Is there a complete gap above band 1 of a tetragonal lattice with space group P4?

An atom in the infinite continuum has H = −∇² + V with

V = −2 cos z − (cos x sin z + cos y sin z) − 0.6 [cos(2x + y) + cos(x − 2y)].

The coordinates are the phases bᵢ·r of the cell's reciprocal basis, so ∇² = ∂x² + ∂y² + 1.5∂z², with energies in units of ħ²b₁²/2m. Reciprocal vectors G = (h, j, l) have integer entries, and |G|² = h² + j² + 1.5l². Bound Δ = min E₂(k) − max E₁(k), over the whole Brillouin zone of the primitive cell.

Bounds are rounded outwards (lower ones down, upper ones up), and squared distances are rounded up. Percentages and bounds on Δ come from the printed numbers, unless marked “before rounding” or “by slope”.

Term by term V ≥ −(2×1 + 1×2 + 0.6×2) = −5.2, and subdividing the cell proves V ≥ v = −4.03. Treated as separate oscillators (uncertified), the wells give Δ ≈ 0.24.

well at (in units of π) | per primitive cell | V | curvatures κ | quanta √(2κ) | lowest level
(0, 0, 1/4) | 1 | −4.03 | 3.71, 3.71, 4.24 | 2.72, 2.72, 2.91 | 0.15
(0.82, 0.43, 1.90) | 4 | −3.28 | 1.74, 3.14, 4.36 | 1.87, 2.51, 2.95 | 0.39

Symmetry and time reversal leave 1/8 of the zone, a polyhedron with corners Γ = (0, 0, 0), Z = (0, 0, 1/2), M = (1/2, 1/2, 0), M′ = (1/2, −1/2, 0), A = (1/2, 1/2, 1/2) and A′ = (1/2, −1/2, 1/2), where |k|² ≤ 7/8. Plane waves up to a cutoff give upper bounds. On the rest H(k) ≥ d(G) = (|G| − |k|max)² − 4.03. If every d exceeds −0.3, subtracting Σ V|G⟩⟨G|V/(d + 0.3) over them (Schur) gives a lower matrix, whose levels below −0.3 are lower bounds at every k. Where a coarse search puts the edges, the two matrices give:

G² up to | waves | least d | E₁ at A | E₂ at X = (1/2, 0, 0)
4 | 31 | (√5 − 0.935)² − 4.03 ≈ −2.3 | ≤ −0.4827, no lower bound | ≤ −0.7193, no lower bound
7 | 73 | (√8 − 0.935)² − 4.03 ≈ −0.4 | ≤ −0.6685, no lower bound | ≤ −0.8007, no lower bound
11.5 | 153 | (√13 − 0.935)² − 4.03 ≈ 3.1 | [−0.7511, −0.7280] | [−0.8335, −0.8297]
18.5 | 291 | (√19 − 0.935)² − 4.03 ≈ 7.7 | [−0.73839, −0.73757] | [−0.83100, −0.83084]
25 | 425 | (√26 − 0.935)² − 4.03 ≈ 13.3 | [−0.738104, −0.738029] | [−0.830927, −0.830913]

With 425 waves, the symmetry points and corners show that Δ ≤ −0.8309 + 0.7382 = −0.0927:

k | levels for V = 0 | E₁ | E₂
Γ | 0, 1 (×4) | [−1.0902, −1.0901] | [−0.4064, −0.4062]
X = (1/2, 0, 0) | 1/4 (×2) | [−0.8886, −0.8885] | [−0.8310, −0.8309]
Z | 3/8 (×2) | [−1.0669, −1.0667] | [−0.4053, −0.4052]
M | 1/2 (×4) | [−0.7548, −0.7546] | [−0.6486, −0.6485]
R = (1/2, 0, 1/2) | 5/8 (×4) | [−0.8680, −0.8679] | [−0.8085, −0.8084]
A | 7/8 (×8) | [−0.7382, −0.7380] | [−0.6287, −0.6286]

In between, use that H(k) − |k|² is affine in k. Cut the domain into eight cells and freeze the lowest state of each centre. Its energy is at least E₁ and convex in k, so the corners prove E₁ ≤ −0.5486:

corners (worst 6 cells) | top Ritz value there
Γ, (1/2, 0, 1/4), (1/2, 0, 1/2), A′ | −0.9220, −0.8467, −0.7836, −0.5486
Γ, (1/2, 0, 1/4), A, (1/2, 0, 1/2) | −0.9213, −0.8470, −0.5496, −0.7839
(1/4, −1/4, 1/4), (1/2, 0, 1/4), M′, A′ | −0.9308, −0.8383, −0.5861, −0.5543
(1/4, 1/4, 1/4), M, A, (1/2, 0, 1/4) | −0.9309, −0.5862, −0.5544, −0.8396
Γ, Z, A, A′ | −0.8726, −1.0340, −0.5577, −0.5574
Γ, (1/2, 0, 1/4), M′, (1/4, −1/4, 1/4) | −1.0523, −0.8245, −0.6069, −0.9426

For E₂, cut the domain afresh, and in each cell add to the lower matrix a large multiple of the projector on the centre's lowest state. That has rank one, so the least eigenvalue μ is still at most E₂. For any point c, μ − |k − c|² is concave in k, so its least value at the corners bounds the whole cell. With rounded entries this gives E₂ ≥ −0.8815:

corners (worst 6 cells) | μ there | c | squared distance to c | least difference
Γ, (1/2, 0, 0), M′, (1/2, 0, 1/4) | −0.4099, −0.8522, −0.6952, −0.8416 | (0.5, −0.09, 0.11) | 0.2763, 0.0263, 0.1863, 0.0375 | −0.8815
Γ, M, (1/2, 0, 0), (1/2, 0, 1/4) | −0.4098, −0.6948, −0.8524, −0.8417 | (0.5, 0.09, 0.11) | 0.2763, 0.1863, 0.0263, 0.0375 | −0.8811
Γ, (1/2, 0, 1/4), M′, A′ | −0.4178, −0.8405, −0.6902, −0.6715 | (0.5, −0.18, 0.24) | 0.3688, 0.0326, 0.1888, 0.2038 | −0.8790
Γ, M, A, (1/2, 0, 1/4) | −0.4176, −0.6901, −0.6714, −0.8408 | (0.5, 0.18, 0.24) | 0.3688, 0.1888, 0.2038, 0.0326 | −0.8789
Γ, (1/2, 0, 1/4), (1/2, 0, 1/2), A′ | −0.4257, −0.8413, −0.8303, −0.6760 | (0.49, −0.1, 0.36) | 0.4445, 0.0283, 0.0395, 0.1895 | −0.8702
Γ, (1/2, 0, 1/4), A, (1/2, 0, 1/2) | −0.4257, −0.8415, −0.6756, −0.8304 | (0.49, 0.1, 0.36) | 0.4445, 0.0283, 0.1895, 0.0395 | −0.8702

Conversely, E₁ ≥ −0.738104 at A and E₂ ≤ −0.830913 at X = (1/2, 0, 0), so Δ ≤ −0.092809. The slack is the distance to that, as a share of its size. Now bisect the worst cell repeatedly, each half keeping its parent's bound if that is better. Here the corner values and distances aren't rounded. For comparison, the last column uses only that √(E + 4.03) has slope at most 1 in k, with at least as many cells.

cells | max E₁ ≤ | min E₂ ≥ | Δ ≥ | slack | time | Δ ≥, by slope
3 + 3 | −0.3956 | −1.0305 | −0.6349 | 584% | 1.6 s | −4.8356
8 + 8 | −0.5486 | −0.8793 | −0.3307 | 256% | 4.8 s | −3.7026
40 + 40 | −0.6417 | −0.8573 | −0.2156 | 132% | 30 s | −1.9085
200 + 200 | −0.7284 | −0.8403 | −0.1119 | 21% | 160 s | −1.0487
800 + 800 | −0.73802 | −0.83175 | −0.09373 | 0.99% | 560 s | −0.6006

So −0.09373 ≤ Δ ≤ −0.092809, and the bands overlap. Before rounding, the cutoff's uncertainty in the two levels behind the upper bound makes up 9.6% of this interval. The cells that could still hold the edges are too spread out to locate them.

The same proof at other depths gives:

V scaled by | max E₁ | min E₂ | Δ
0.5 | [0.1776, 0.1818] | [−0.0990, −0.0967] | [−0.2808, −0.2743]
1 | [−0.738104, −0.73802] | [−0.83175, −0.830913] | [−0.09373, −0.092809]
1.5 | [−1.8148, −1.8058] | [−1.7241, −1.7138] | [0.0817, 0.1010]
2 | [−3.0149, −2.9982] | [−2.6854, −2.6785] | [0.3128, 0.3364]

The gap opens between 1 and 1.5 times this depth.